Barta's bound for the Heisenberg model on an 11-site fragment of the square lattice

For 11 spins 1/2, H = Σ Sᵢ·Sⱼ over 12 bonds: 1–2, 1–4, 3–4, 3–5, 4–6, 5–6, 6–7, 6–8, 7–9, 8–9, 8–11, 10–11. Bound the lowest energy E with total Sᶻ = 1/2, and the step from E to the lowest energy with Sᶻ = 3/2.

Bounds are rounded outwards (lower ones down, upper ones up) unless marked “about”. Errors and the step's range come from the printed bounds.

Rotating the sublattice {1,3,6,9,11} by π about z (Marshall) makes every exchange element −1/2, so E ≥ min Hψ/ψ for any ψ > 0 on the 462 configurations with 5 spins down. By Lieb–Mattis the ground state has spin (6 − 5)/2 = 1/2, so E is its energy. If a counts antiparallel bonds, ψ = 1 has Hψ/ψ = 3 − a. As a is at most 12 and averages 12×2×5×6/(11×10) = 72/11, −9 ≤ E ≤ −3.545.

Take ψ = tᵃ with t = 1.33. Exchanging an antiparallel bond's spins adds −½t^(the change in a) to the diagonal energy. The worst configuration at each a:
a | configurations | down spins of the worst | Hψ/ψ
12 | 1 | {1,3,6,9,11} | −3 − ½(2t⁻¹ + 2t⁻² + 4t⁻³ + 2t⁻⁴ + 2t⁻⁵) ≥ −5.728
11 | 4 | {1,3,6,9,10} | −2.5 − ½(t + 2t⁻¹ + 2t⁻² + 3t⁻³ + 2t⁻⁴ + t⁻⁵) ≥ −5.560
10 | 13 | {1,3,6,7,11} | −2 − ½(t² + 4t⁻¹ + 2t⁻² + 3t⁻³) ≥ −5.592
9 | 36 | {1,3,7,8,11} | −1.5 − ½(2t + 2 + 4t⁻¹ + t⁻²) ≥ −5.617
8 | 64 | {1,3,5,9,11} | −1 − ½(t⁴ + t + 1 + 5t⁻¹) ≥ −5.610
7 | 108 | {1,3,4,9,11} | −0.5 − ½(t⁵ + t² + t + 1 + 3t⁻¹) ≥ −5.759
6 | 123 | {1,3,4,9,10} | −½(t⁵ + t² + 3t + 1) ≥ −5.461
5 | 68 | {1,4,5,6,7} | 0.5 − ½(t⁵ + t² + 2t + 1) ≥ −4.296
4 | 35 | {1,2,8,9,11} | 1 − ½(t⁵ + t³ + t² + t) ≥ −3.807
3 | 8 | {3…7} | 1.5 − ½(t⁵ + t³ + t²) ≥ −2.642
2 | 2 | {1…5} | 2 − ½(t³ + t²) ≥ −0.061
So E ≥ −5.759. Raising t worsens the row a = 7, and lowering it a = 12. Numerically, those values of a hold 11% and 15% of the true state's weight.

For comparison, H is the sum of the stars of 2 and 4 bonds around {1,3,6,9,11}, with the minima −(2 + 2)/4 and −(4 + 2)/4, so E ≥ −4×1 − 1.5 = −5.5.

The eigenvector certifies −5.14321 ≤ E ≤ −5.14320. Barta's and Rayleigh's bounds, each optimized, with parameters counted after symmetry and errors relative to that upper end:
  tᵃ (1 parameter): −5.739 (12%) and −4.771 (7.2%)
  a factor per bond and site (11 parameters): −5.395 (4.9%) and −5.037 (2.1%)
  + pairs at distance 2 (19 parameters, 0.1 s): −5.301 (3.1%) and −5.114 (0.57%)
  + all pairs (29 parameters, 0.1 s): −5.246 (2.0%) and −5.1376 (0.11%)
Rayleigh's best t is about 1.539, and at its unrounded value Barta's bound is about −8.3.

With 4 spins down, such functions give [−4.442, −4.293]. So by them alone the step lies between −4.442 + 5.1376 = 0.6956 and −4.293 + 5.246 = 0.953. That sector's eigenvector certifies [−4.30644, −4.30643], and the two eigenvectors narrow the difference to [0.83676, 0.83678].